Moment bounds for ions of spin 1/2 and 1 joined by a ligand at 135°

The cluster has five orbitals and seven electrons, with model parameters in eV:
- ion A: orbital d₁ at ε = 0; U = 3
- ligand L: orbitals x and y at ε = −6; U = 4, J = 1.2
- ion B: orbitals d₁ and d₂ at ε = −2; U = 3, J = 0.5
Each atom has Σ εᵢnᵢ + U Σ nᵢ↑nᵢ↓, plus Kanamori's (U − 5J/2)nᵢnⱼ − 2J Sᵢ·Sⱼ + J(c†ᵢ↑c†ᵢ↓cⱼ↓cⱼ↑ + h.c.) for each pair of its orbitals. The hopping −t Σσ (c†ᵢσ cⱼσ + h.c.) has t = 0.92 for A(d₁)–L(x); t = −0.92 for B(d₁)–L(x); t = 0.38 for A(d₁)–L(y) and B(d₁)–L(y).

E(S) is this finite model's lowest energy with total spin S, measured from −14.5 eV, the rounded minimum without hopping. Do high-degree operators on single atoms or bilinears between atoms give the better lower bound?

Bounds are rounded outwards (lower ones down, upper ones up). Gaps and percentages come from the printed numbers, and those marked ≤ are rounded up.

Writing n(s) for n electrons with spin s, the interacting atoms have these lowest energies at and near their fillings:
- A: 0(0) at 0; 1(1/2) at 0; 2(0) at 3
- L: 2(0) at −9.2; 2(1) at −11.6; 3(1/2) at −12; 4(0) at −12
- B: 1(1/2) at −2; 2(0) at −1.5; 2(1) at −2.5; 3(1/2) at 0.5

Without hopping, a lowest state has 1(1/2) on A, 4(0) on L and 2(1) on B, at −12 − 2.5. With it, numerical eigenvectors give E(1/2) ≤ −0.63083 and E(3/2) ≤ −0.57766. For certified lower bounds we minimize ⟨H⟩ over symmetric moments that make ⟨X†Y⟩ positive semidefinite for X and Y in one list for the whole cluster, in a state annihilated by Σnᵢ − 7, by the total Sᶻ − S and S⁺, and by operators that lead to an impossible sector. The list always has 1, c, c† and the bilinears within each atom.

One route adds the bilinears between atoms, which gives the D, Q and G conditions. The other makes each interacting atom's density matrix positive, and adds the spin-½ parts of its cubic operators c†cc and quintic ones c†c†ccc, with adjoints, in which just one orbital, a hopping one, appears an odd number of times. For example, with L's orbitals numbered in order, the commutator of c₁↑ with that atom's energy is −6c₁↑ + 4n₁↓c₁↑ + 0.4n₂↑c₁↑ + 1.6n₂↓c₁↑ − 1.2S⁻₂c₁↓ + 1.2c†₁↓c₂↓c₂↑. Spin dressing adds Sᶻc↑ + S⁻c↓, with an ion's spin and another atom's hopping electron.

constraints | moments for each S | seconds | E(1/2) ≥ | E(3/2) ≥ | gap/|E(1/2)|
atomic density matrices | 127, 127 | 0.2 | −0.964 | −0.5791 | 53%
those + cubic | 277, 277 | 0.8 | −0.6742 | −0.57767 | 6.9%
those + cubic + quintic | 549, 549 | 1.9 | −0.6694 | −0.57767 | 6.1%
DQG | 273, 273 | 0.4 | −0.63084 | −0.57767 | ≤0.01%
DQG + atomic density matrices | 285, 285 | 0.9 | −0.63084 | −0.57767 | ≤0.01%
both routes | 645, 645 | 3.8 | −0.63084 | −0.57767 | ≤0.01%
both + spin dressing | 847, 847 | 8.4 | −0.63084 | −0.57767 | ≤0.01%

For the doublet, which hopping takes down to −0.631 eV, DQG ends within 0.01 meV, while the atomic route leaves 38.57 meV. The trial states put the quartet 53.17 meV above the doublet, and the table proves at least 53.16 meV. These are some uncertified optimal moments for S = 1/2, each rounded on its own, where a hop is Σσ (c†c + h.c.).

mean of | first row | with cubic | DQG | last row | trial state, symmetrized
electrons in A(d₁) | 1.006 | 1.048 | 1.085 | 1.085 | 1.085
electrons in L(x) | 1.736 | 1.814 | 1.841 | 1.841 | 1.841
electrons in L(y) | 1.989 | 1.976 | 1.982 | 1.982 | 1.982
electrons in B(d₁) | 1.000 | 1.051 | 1.091 | 1.091 | 1.091
electrons in B(d₂) | 1.268 | 1.110 | 1.000 | 1.000 | 1.000
spin squared on A | 0.745 | 0.703 | 0.677 | 0.677 | 0.677
spin squared on B | 1.651 | 1.762 | 1.873 | 1.873 | 1.873
hop A(d₁)–L(x) | 0.943 | 0.660 | 0.595 | 0.595 | 0.595
hop A(d₁)–L(y) | 0.082 | 0.190 | 0.157 | 0.157 | 0.157
hop L(x)–B(d₁) | −0.943 | −0.650 | −0.591 | −0.591 | −0.591
hop L(y)–B(d₁) | 0.082 | 0.186 | 0.156 | 0.156 | 0.156
spin product of A and B | −0.734 | −0.807 | −0.852 | −0.852 | −0.852

Scaling every hopping changes the comparison as follows, leaving out S = 3/2 (within 1 meV throughout).

S | factor | E(S) ≤ | with cubic | gap | DQG | gap
1/2 | 0.25 | −0.041150 | −0.04139 | 0.58% | −0.041152 | ≤0.01%
1/2 | 0.5 | −0.16307 | −0.1666 | 2.2% | −0.16308 | ≤0.01%
1/2 | 2 | −2.26684 | −2.481 | 9.4% | −2.26685 | ≤0.01%
1/2 | 4 | −7.26714 | −7.441 | 2.4% | −7.26719 | ≤0.01%